Temple's inequality by Wick ordering in three dimensions

(a) A particle in three dimensions has H = −∇² + V with V = x²y² + y⁴/5 + y²z²/4 + z⁴/10 + x² + 4y² + z² (ħ²/2m = 1). E₀ is its lowest energy. Enclose E₀ from the mean and variance of H in a Gaussian.
(b) As in (a), with V = x²y² + y⁴/2 + y²z²/4 + z⁴/10 + x² + 4y² + z².
(c) As in (a), with V = x²y² + 2y⁴ + y²z²/4 + z⁴/10 + x² + 4y² + z².

Bounds are rounded outwards (lower ones down, upper ones up), and energy variances are rounded up. Gaps and percentages come from the rounded numbers as printed.

(a) The ground state is unchanged by every reversal of coordinates that keeps V; let E₁ be the next such level. With V₀ = x² + 4y² + z²,
  V − V₀ = (1/5)(y² + 5z²/8)² + 7z⁴/320 + x²y²
V₀'s first such excited state is the one that grows as x² times its Gaussian, at 1 + 2 + 1 + 2 + 2 = 8, so E₁ ≥ 8 = ρ. If E₁ ≥ ρ, then (H − E₀)(H − ρ) ≥ 0, so a state of mean energy η < ρ and variance σ² gives Temple's bounds η − σ²/(ρ − η) ≤ E₀ ≤ η.

If a Gaussian φ² gives x the variance α, the Wick powers :x²: = x² − α, :x³: = x³ − 3αx and :x⁴: = x⁴ − 6αx² + 3α² are orthogonal, with ⟨(:xⁿ:)²⟩ = n!αⁿ. Mixed powers are their products. In them, the constant term of Hφ/φ is η and the rest gives σ².

Take φ = e^(−x²/2 − y² − z²/2), with variances (1/2, 1/4, 1/2). Then
  Hφ/φ = x²y² + y⁴/5 + y²z²/4 + z⁴/10 + 4
    = :x²y²: + (1/5):y⁴: + (1/4):y²z²: + (1/10):z⁴: + (1/4):x²: + (37/40):y²: + (29/80):z²: + 683/160
  σ² = (1/16) + (1/5)²(3/32) + (1/4)²(1/16) + (1/10)²(3/2) + (1/4)²(1/2) + (37/40)²(1/8) + (29/80)²(1/2) ≤ 0.29
with 37% of that from :y²:. So η = 683/160 and E₀ ≥ 683/160 − 0.29/(8 − 683/160) > 4.1910.

Take φ = e^(−9x²/16 − 9y²/8 − 9z²/16), with variances (4/9, 2/9, 4/9). Then
  Hφ/φ = x²y² + y⁴/5 + y²z²/4 + z⁴/10 − 17x²/64 − 17y²/16 − 17z²/64 + 9/2
    = :x²y²: + (1/5):y⁴: + (1/4):y²z²: + (1/10):z⁴: − (25/576):x²: − (173/720):y²: + (163/2880):z²: + 6869/1620
  σ² = (256/6561) + (1/5)²(128/2187) + (1/4)²(256/6561) + (1/10)²(2048/2187) + (25/576)²(32/81) + (173/720)²(8/81) + (163/2880)²(32/81) ≤ 0.0609
with 64% of that from :x²y²:. So η = 6869/1620 and E₀ ≥ 6869/1620 − 0.0609/(8 − 6869/1620) > 4.2239.

So 4.2239 ≤ E₀ ≤ 4.2402, a gap of 0.38% of the zero-point energy. Numerically (uncertified) E₀ ≈ 4.23511. On the same scale the lower bounds 4.1910 and 4.2239 miss it by 1.0% and 0.26%, and the upper bounds 4.2688 and 4.2402 by 0.80% and 0.12%.

(b) With V₀ = x² + 4y² + z²,
  V − V₀ = (1/2)(y² + z²/4)² + 11z⁴/160 + x²y²
V₀'s first such excited state is the one that grows as x² times its Gaussian, at 1 + 2 + 1 + 2 + 2 = 8, so E₁ ≥ 8 = ρ.

Take φ = e^(−x²/2 − 5y²/4 − z²/2), with variances (1/2, 1/5, 1/2). Then
  Hφ/φ = x²y² + y⁴/2 + y²z²/4 + z⁴/10 − 9y²/4 + 9/2
    = :x²y²: + (1/2):y⁴: + (1/4):y²z²: + (1/10):z⁴: + (1/5):x²: − (41/40):y²: + (7/20):z²: + 431/100
  σ² = (1/25) + (1/2)²(24/625) + (1/4)²(1/25) + (1/10)²(3/2) + (1/5)²(1/2) + (41/40)²(2/25) + (7/20)²(1/2) ≤ 0.233
with 36% of that from :y²:. So η = 431/100 and E₀ ≥ 431/100 − 0.233/(8 − 431/100) > 4.2468.

Take φ = e^(−7x²/12 − 7y²/6 − 7z²/12), with variances (3/7, 3/14, 3/7). Then
  Hφ/φ = x²y² + y⁴/2 + y²z²/4 + z⁴/10 − 13x²/36 − 13y²/9 − 13z²/36 + 14/3
    = :x²y²: + (1/2):y⁴: + (1/4):y²z²: + (1/10):z⁴: − (37/252):x²: − (67/252):y²: − (127/2520):z²: + 6301/1470
  σ² = (81/2401) + (1/2)²(243/4802) + (1/4)²(81/2401) + (1/10)²(1944/2401) + (37/252)²(18/49) + (67/252)²(9/98) + (127/2520)²(18/49) ≤ 0.072
with 47% of that from :x²y²:. So η = 6301/1470 and E₀ ≥ 6301/1470 − 0.072/(8 − 6301/1470) > 4.2670.

So 4.2670 ≤ E₀ ≤ 4.2864, a gap of 0.45% of the zero-point energy. Numerically (uncertified) E₀ ≈ 4.27964. On the same scale the lower bounds 4.2468 and 4.2670 miss it by 0.77% and 0.30%, and the upper bounds 4.3100 and 4.2864 by 0.71% and 0.16%.

(c) With V₀ = x² + 4y² + z²,
  V − V₀ = 2(y² + z²/16)² + 59z⁴/640 + x²y²
V₀'s first such excited state is the one that grows as x² times its Gaussian, at 1 + 2 + 1 + 2 + 2 = 8, so E₁ ≥ 8 = ρ.

Take φ = e^(−x²/2 − 3y²/2 − z²/2), with variances (1/2, 1/6, 1/2). Then
  Hφ/φ = x²y² + 2y⁴ + y²z²/4 + z⁴/10 − 5y² + 5
    = :x²y²: + 2:y⁴: + (1/4):y²z²: + (1/10):z⁴: + (1/6):x²: − (19/8):y²: + (41/120):z²: + 361/80
  σ² = (1/36) + 2²(1/54) + (1/4)²(1/36) + (1/10)²(3/2) + (1/6)²(1/2) + (19/8)²(1/18) + (41/120)²(1/2) ≤ 0.505
with 62% of that from :y²:. So η = 361/80 and E₀ ≥ 361/80 − 0.505/(8 − 361/80) = 97487/22320 > 4.367.

Take φ = e^(−3x²/5 − 13y²/10 − 3z²/5), with variances (5/12, 5/26, 5/12). Then
  Hφ/φ = x²y² + 2y⁴ + y²z²/4 + z⁴/10 − 11x²/25 − 69y²/25 − 11z²/25 + 5
    = :x²y²: + 2:y⁴: + (1/4):y²z²: + (1/10):z⁴: − (161/650):x²: + (1069/15600):y²: − (369/2600):z²: + 12105/2704
  σ² = (625/24336) + 2²(1875/57122) + (1/4)²(625/24336) + (1/10)²(625/864) + (161/650)²(25/72) + (1069/15600)²(25/338) + (369/2600)²(25/72) ≤ 0.195
with 67% of that from :y⁴:. So η = 12105/2704 and E₀ ≥ 12105/2704 − 0.195/(8 − 12105/2704) > 4.421.

So 4.421 ≤ E₀ ≤ 4.477, a gap of 1.3% of the zero-point energy. Numerically (uncertified) E₀ ≈ 4.4625. On the same scale the lower bounds 4.367 and 4.421 miss it by 2.1% and 0.93%, and the upper bounds 4.513 and 4.477 by 1.1% and 0.32%.